Spectral gap of a quantum graph with 14 vertices and 15 wires

The wires are BE, EG, FM, GN of length 1; BC, BD, CK, DL, EH of length 2; AB, AF, AJ, CE, DF, GI of length 4. The Hamiltonian is −d²/dx², with ψ continuous and outgoing slopes that add up to zero at each vertex, so λ₁ = 0. Bound the gap λ₂. Does an extra wire raise it or lower it?

Bounds are rounded outwards (lower ones down, upper ones up). Percentages and ratios come from the printed bounds.

Cutting AJ, CK, DL, EG, EH, FM, GI or GN disconnects the graph, so rearrangement compares it only with an interval of the same length 38 (Nicaise): λ₂ ≥ π²/1444 ≥ 0.00683.

From above, take ψ linear on each wire, with A = 7, B = −2, C = −4, D = 1, E = −5, F = 7, G = −7, H = −5, I = −10, J = 10, K = −5, L = 1, M = 7, N = −7.

wire | ℓ | ∫ψ′² | ∫ψ | ∫ψ²
AB | 4 | 81/4 | 10 | 52
AF | 4 | 0 | 28 | 196
AJ | 4 | 9/4 | 34 | 292
BC | 2 | 2 | −6 | 56/3
BD | 2 | 9/2 | −1 | 2
BE | 1 | 9 | −7/2 | 13
CE | 4 | 1/4 | −18 | 244/3
CK | 2 | 1/2 | −9 | 122/3
DF | 4 | 9 | 16 | 76
DL | 2 | 0 | 2 | 2
EG | 1 | 4 | −6 | 109/3
EH | 2 | 0 | −10 | 50
FM | 1 | 0 | 7 | 49
GI | 4 | 9/4 | −34 | 292
GN | 1 | 0 | −7 | 49
all | 38 | 54 | 5/2 | 1250

With its mean removed, λ₂ ≤ 54/(1250 − (5/2)²/38) = 2736/63325 ≤ 0.04321.

On all such functions, ∫ψ′² − 0.042∫ψ² has the diagonal (0.582, 2.124, 1.138, 1.138, 2.638, 1.374, 2.166, 0.472, 0.194, 0.194, 0.472, 0.472, 0.986, 0.986) and the off-diagonals −1.007 for ℓ = 1, −0.514 for ℓ = 2 and −0.278 for ℓ = 4. Of its pivots 0.582, 1.99, 1.01, 0.988, 1.73, 1.11, 1.57, 0.257, 0.133, 0.00069, −12.4, 0.426, 0.495, 0.017, one is negative, so these functions' gap exceeds 0.042. The rest of a general ψ vanishes at the vertices, adds its energy without a cross term, and costs at least π²/16. By Cauchy–Schwarz, 1/λ₂ ≤ 1/0.042 + 16/π², so λ₂ ≥ 0.03932. Dividing the wires into equal elements, the same two arguments give:

length | nodes | lower | upper | width/upper | time
1 | 37 | 0.04080 | 0.04097 | 0.41% | 3 ms
1/2 | 75 | 0.040822 | 0.040866 | 0.11% | 4 ms
1/4 | 151 | 0.040828 | 0.040840 | 0.029% | 10 ms
1/8 | 303 | 0.0408298 | 0.0408326 | 0.0069% | 70 ms

On a wire of length ℓ, a solution of energy k² is fixed by its end values, which allows an exact count. The number of levels below k² is Σ⌊kℓ/π⌋ plus the number of negative Gaussian pivots of the vertex matrix with diagonal Σ cot kℓ and off-diagonals −1/sin kℓ.

Here every kℓ is below π, so only the pivots count.

k | pivots, A to N | count
0.20206 | 2.87, 9.85, 4.98, 4.89, 8.55, 5.46, 7.76, 1.27, 0.652, −0.024, 9.42, 2.01, 2.43, 0.00028 | 1
0.20207 | 2.87, 9.85, 4.97, 4.89, 8.55, 5.46, 7.76, 1.27, 0.652, −0.024, 9.37, 2.01, 2.43, −0.00027 | 2

The count alone gives 0.0408282 ≤ λ₂ ≤ 0.0408323, and its lower bound is 6.0 times the first one. The elements' best lower bound is sharper, so in all 0.0408298 ≤ λ₂ ≤ 0.0408323.

An extra wire adds both a connection and some length. The same count is repeated for four of the 91 pairs of vertices, starting where the trial ψ differs most.

added | ℓ | trial ψ at its vertices | new λ₂ ≥ | new λ₂ ≤ | change of midpoint
IJ | 1 | −10, 10 | 0.066950 | 0.066952 | +64%
IJ | 3 | −10, 10 | 0.063130 | 0.063131 | +55%
IJ | 8 | −10, 10 | 0.040247 | 0.040248 | −1.4%
AC | 1 | 7, −4 | 0.060823 | 0.060824 | +49%
AC | 3 | 7, −4 | 0.055117 | 0.055118 | +35%
AC | 8 | 7, −4 | 0.046851 | 0.046852 | +15%
KL | 1 | −5, 1 | 0.043564 | 0.043565 | +6.7%
KL | 3 | −5, 1 | 0.042766 | 0.042767 | +4.7%
KL | 8 | −5, 1 | 0.040216 | 0.040217 | −1.5%
HN | 1 | −5, −7 | 0.039966 | 0.039968 | −2.1%
HN | 3 | −5, −7 | 0.037533 | 0.037535 | −8.1%
HN | 8 | −5, −7 | 0.031510 | 0.031511 | −23%

Among these, the largest rise is 64%, for IJ of length 1, and the largest fall is 23%, for HN of length 8.